Local energies for Rydberg atoms with blockade on the complete bipartite graph of 3 + 4 sites

The bonds ⟨ij⟩ are 1–4, 1–5, 1–6, 1–7, 2–4, 2–5, 2–6, 2–7, 3–4, 3–5, 3–6, 3–7. Each atom is 0 or 1 (excited, at energy δ), and bonded atoms are never both excited. Each allowed flip has amplitude −g. Enclose the lowest eigenvalue E₀ for
  (a) g = 1; δ = 4 on sites 1, 2, 3 and −1 elsewhere
  (b) g = 2; δ = −1 on sites 1, 2, 3 and −3 elsewhere

Bounds are rounded outwards (lower ones down, upper ones up). Percentages come from the rounded numbers as printed.

(a) No off-diagonal element is positive, so by Perron–Frobenius some ground state is nonnegative and has every symmetry. Up to the site permutations (4 5 6 7), (1 2), (1 3) and (4 5), the amplitudes (with their weights) are ψ₁ on 0000000 (1), ψ₂ on 1000000 (3), ψ₃ on 0001000 (4), ψ₄ on 1100000 (3), ψ₅ on 0001100 (6), ψ₆ on 1110000 (1), ψ₇ on 0001110 (4), ψ₈ on 0001111 (1). The weight w counts the configurations that share an amplitude. H is symmetric for the squared norm Σ wψ², and ⟨H⟩ = Σ wψ(Hψ)/Σ wψ². On the amplitudes, H acts as
  (Hψ)₁ = −3ψ₂ − 4ψ₃
  (Hψ)₂ = −ψ₁ + 4ψ₂ − 2ψ₄
  (Hψ)₃ = −ψ₁ − ψ₃ − 3ψ₅
  (Hψ)₄ = −2ψ₂ + 8ψ₄ − ψ₆
  (Hψ)₅ = −2ψ₃ − 2ψ₅ − 2ψ₇
  (Hψ)₆ = −3ψ₄ + 12ψ₆
  (Hψ)₇ = −3ψ₅ − 3ψ₇ − ψ₈
  (Hψ)₈ = −4ψ₇ − 4ψ₈
The row sums are −7, 1, −5, 5, −6, 9, −7, −8, so E₀ ≥ −8 (Gershgorin).

For any positive ψ, the lowest level is a weighted average of the entry-by-entry ratios Hψ/ψ, as the overlap of ψ with that nonnegative ground state shows. So the least ratio is a lower bound (Barta), while ⟨H⟩ is an upper bound. ψ = (2, 1, 2, 1, 3, 1, 4, 6) gives Hψ = (−11, 0, −13, 5, −18, 9, −27, −40), with ratios of about −5.5, 0, −6.5, 5, −6, 9, −6.75, −6.67. The least gives E₀ ≥ −27/4 = −6.75, and ⟨H⟩ = (−22 − 104 + 15 − 324 + 9 − 432 − 240)/(4 + 3 + 16 + 3 + 54 + 1 + 64 + 36) = −1098/181 ≤ −6.0662.

ψ = (3, 1, 4, 1, 6, 1, 9, 14) gives Hψ = (−19, −1, −25, 5, −38, 9, −59, −92), with ratios of about −6.33, −1, −6.25, 5, −6.33, 9, −6.56, −6.57. The least gives E₀ ≥ −46/7 ≥ −6.5715, and ⟨H⟩ = (−57 − 3 − 400 + 15 − 1368 + 9 − 2124 − 1288)/(9 + 3 + 64 + 3 + 216 + 1 + 324 + 196) = −326/51 ≤ −6.3921.

Hence −6.5715 ≤ E₀ ≤ −6.3921, a gap of 7.5% of the trial energy's depth below the best unsymmetrized configuration (at −4). Numerically (uncertified) E₀ ≈ −6.4739, so the lower bound has 54% of the slack.

(b) Now
  (Hψ)₁ = −6ψ₂ − 8ψ₃
  (Hψ)₂ = −2ψ₁ − ψ₂ − 4ψ₄
  (Hψ)₃ = −2ψ₁ − 3ψ₃ − 6ψ₅
  (Hψ)₄ = −4ψ₂ − 2ψ₄ − 2ψ₆
  (Hψ)₅ = −4ψ₃ − 6ψ₅ − 4ψ₇
  (Hψ)₆ = −6ψ₄ − 3ψ₆
  (Hψ)₇ = −6ψ₅ − 9ψ₇ − 2ψ₈
  (Hψ)₈ = −8ψ₇ − 12ψ₈
The row sums are −14, −7, −11, −8, −14, −9, −17, −20, so E₀ ≥ −20.

ψ = (2, 1, 2, 1, 2, 1, 3, 5) gives Hψ = (−22, −9, −22, −8, −32, −9, −49, −84), with ratios of about −11, −9, −11, −8, −16, −9, −16.33, −16.8. The least gives E₀ ≥ −84/5 = −16.8, and ⟨H⟩ = (−44 − 27 − 176 − 24 − 384 − 9 − 588 − 420)/(4 + 3 + 16 + 3 + 24 + 1 + 36 + 25) = −209/14 ≤ −14.9285.

ψ = (2, 1, 3, 1, 5, 1, 9, 17) gives Hψ = (−30, −9, −43, −8, −78, −9, −145, −276), with ratios of about −15, −9, −14.33, −8, −15.6, −9, −16.11, −16.24. The least gives E₀ ≥ −276/17 ≥ −16.2353, and ⟨H⟩ = (−60 − 27 − 516 − 24 − 2340 − 9 − 5220 − 4692)/(4 + 3 + 36 + 3 + 150 + 1 + 324 + 289) = −716/45 ≤ −15.9111.

Hence −16.2353 ≤ E₀ ≤ −15.9111, a gap of 8.3% of the trial energy's depth below the best unsymmetrized configuration (at −12). Numerically E₀ ≈ −16.0015, so the lower bound has 72% of the slack.